Delsarte–Yudin and Cohn–Woo three-point bounds for 27 axes on ℝP⁷ with the Riesz repulsion 1/r¹²

N = 27 undirected axes in ℝ⁸ act as classical particles. Two at an angle θ have the distance r = sin θ. The energy E sums 1/r¹² over all 351 pairs, and E₀ is its minimum.

Bounds are rounded outwards (lower ones down, upper ones up). The percentages that pairs and triples leave or close come from the printed bounds.

With t = cos²θ, a pair has f(t) = 1/(1 − t)⁶. The zonal polynomials of ℝP⁷ are P₁ = (8t − 1)/7, P₂ = (40t² − 20t + 1)/21, P₃ = (896t³ − 840t² + 180t − 5)/231, P₄ = (3840t⁴ − 5376t³ + 2240t² − 280t + 5)/429, … By the addition theorem, each structure factor S_k = 1 + (2/27) Σ_pairs P_k(t) is a sum of squares. For h = Σ c_k P_k,
E = 364.5 c₀ − 13.5 h(1) + Σ_pairs (f − h) + 13.5 Σ_(k≥1) c_k S_k,
so E₀ ≥ 364.5 c₀ − 13.5 h(1) if h ≤ f and c₁, c₂, … ≥ 0.

Where should h touch f? The uniform moments are ⟨t^j⟩ = 1/8, 3/80, … If S₁ to S_m vanished, a particle's 26 partners would have Σ t^j = 27⟨t^j⟩ − 1 = 19/8, 1/80, … up to j = m. Rule m, the Gauss or Radau quadrature for these sums, puts w partners at each root t of a polynomial. As f's derivatives are nonnegative, its Hermite interpolant there is an h ≤ f. Each has c_k ≥ 0, and proves E₀ ≥ 13.5 Σ w f. The last column is the rule's own 1 + Σ w P_(m+1)(t), which no real configuration can make negative. All entries are calculated from the unrounded t and w.
m | polynomial | t (w) | f(t) | lower bound | S_(m+1)
1 | 208t − 19 | 0.091 (26) | 1.777 | 623.6 | 0.39
At m = 2 the rule needs w = −425 at t = 0. Rule 1 has S₃ = 1.6, S₄ = 0.65, S₅ = 1.1, S₆ = 0.98, S₇ = 0.96, and nothing negative up to k = 12, so by duality those degrees add nothing.

The tangent at t = 0.1 is, to 3 decimals,
h = 1.882 + 12.545(t − 0.1)
= 0.627 + 12.545t
= 2.195 + 10.976 P₁.
Here f − h = (t − 0.1)² f⁽²⁾(ξ)/2 ≥ 0, h(1) = 13.17 and E₀ ≥ 622.

Rule 1 needs equiangular axes with Σ_z (x·z)(z·y) = (27/8) x·y. Among the 25 triangles on a pair, positive minus negative products of cosines would number (11/8)/√t = 4.5494, so 14.7747 would be positive, which isn't an integer. About one particle, each of its partners would see others at azimuthal cosines 0.232 (×14.775), −0.433 (×10.225), so (from the unrounded values) their structure factors on S⁶ would start 0, 0, 0.53, 0.34, 1.73, 1.53.

For three distinct particles x, y, z let u = x·y, v = x·z, p = y·z − uv and q = (1 − u²)(1 − v²). The zonal polynomials of the azimuths about x become Q₀ = 1, Q₁ = p, Q₂ = (7p² − q)/6, Q₃ = (3p³ − pq)/2, Q₄ = (33p⁴ − 18p²q + q²)/16, Q₅ = (143p⁵ − 110p³q + 15pq²)/48, … Averaged over triples, for i, j of the parity of k, M_k[i, j] = 25⟨u^i v^j Q_k⟩ + ⟨u^(i+j) (1 − u²)^k⟩ is positive semidefinite, by the same addition theorem, and the Gram determinant requires q ≥ p². A semidefinite program adds this up to total degree D, and interval arithmetic verifies its bound.
D | moments | nearest shells t (w) with w > 0.06, uncertified | lower bound | seconds
8 | 14 | 0.09 (26) | no gain | 0.3
12 | 33 | 0.09 (26) | no gain | 0.5
16 | 63 | 0.09 (26) | no gain | 2.3
20 | 107 | 0.09 (26) | no gain | 7.0

The best of 1000 numerical descents has, numerically, 5 kinds of site (12 + 6 + 4 + 4 + 1), with t from 0.006 to 0.148. Its verified energy gives 623.6 ≤ E₀ ≤ 639.6. Pairs alone leave 2.5% of the upper bound. Triples close 0% of that at D = 8, 0% at D = 12, 0% at D = 16 and 0% at D = 20, leaving 2.5%.